56 electrons in a two-dimensional parabolic dot

N = 56 electrons have H = Σ½(pᵢ² + rᵢ²) + ΣV(rᵢⱼ) on ℝ², in oscillator units, with V = 0.5/r for each of 1540 pair distances r. The ratio of the oscillator length to the effective Bohr radius is thus 0.5. E is the ground-state energy.

Bounds are rounded outwards (lower ones down, upper ones up), and the constants in the Onsager bound in the safe direction. Gaps come from the printed numbers.

Filling shells gives 2 × 1 + 4 × 2 + 6 × 3 + 8 × 4 + 10 × 5 + 12 × 6 + 14 × 7 = 280 for V = 0, of which 279 is internal. Keeping fractions x of the internal kinetic energy and y of the trap leaves 279√(xy).

Tangent: convexity in r² gives 1/r ≥ 3/(2 × 3.8) − r²/(2 × 3.8³). Over 1540 pairs that uses 56 × 0.5/3.8³ = 0.51028 of the trap, so E ≥ 1 + 279√0.48972 + 1155/3.8, at least 500.19.

Pairs: give them 0.05 of the kinetic energy and 0.54 of the trap, as 0.1p²/56 + 0.54r²/112 + 0.5/r each. Its levels are certified to be at least 0.2062 if even and 0.2063 if odd, and the Young diagram [2²⁸] allows the most even pairs, (1540 − 728)/2 = 406. So E ≥ 1 + 279√(0.95 × 0.46) + 406 × 0.2062 + 1134 × 0.2063 ≥ 503.09. Giving them everything, as Hall and Post do, yields 433.15.

Onsager: centre a countercharge 56 on the centre of mass, ρ = 0, with surface density ∝ √(4.8² − ρ²). In the plane its potential is at least 42π(1 − ρ²/46.08)/4.8, and its self-energy is 940.8π/4.8. Spreading each electron on a sphere of radius 4.8/√168 costs at most √168/4.8. As field energy is positive, ΣV + 0.596549 × ½Σρᵢ² ≥ 0.5 × (923.6282 − 151.2173) up to rounding, so E ≥ 1 + 279√0.403451 + 386.2054, at least 564.42.

From above, take the closed-shell determinant at internal frequency Ω. By relative quanta q, with 1/r in units of √(πΩ/2):
q | pairs | ⟨1/r⟩ | product
0 | 69643/1024 | 1 | 68.011
1 | 72933/256 | 1/2 | 142.447
2 | 54915/512 | 1/2 | 53.628
3 | 81417/256 | 3/8 | 119.263
4 | 101045/1024 | 3/8 | 37.004
5 | 32949/128 | 5/16 | 80.442
6 | 18277/256 | 5/16 | 22.311
7 | 21357/128 | 35/128 | 45.623
8 | 42021/1024 | 35/128 | 11.221
9 | 21105/256 | 63/256 | 20.288
10 | 8547/512 | 63/256 | 4.108
11 | 6237/256 | 231/1024 | 5.496
12 | 3003/1024 | 231/1024 | 0.662
The sum is 610.504, so the energy is 1 + 139.5(Ω + 1/Ω) + 382.577√Ω, and Ω = 0.6 gives E ≤ 613.55.

Relative to the shift 613.55 − 280, the gaps are 34% for the tangent, 33% for pairs and 15% for Onsager, so 564.42 ≤ E ≤ 613.55.

For other N:
N | free | tangent point | tangent bound | radius | Onsager | Ω | upper
28 | 100 | 3.15 | 164.55 | 4.05 | 176.39 | 0.65 | 197.06
55 | 273 | 3.8 | 486.20 | 4.8 | 547.91 | 0.6 | 595.97
57 | 288 | 3.85 | 514.96 | 4.85 | 581.75 | 0.6 | 632.01
112 | 792 | 4.65 | 1530.07 | 5.85 | 1803.08 | 0.56 | 1918.50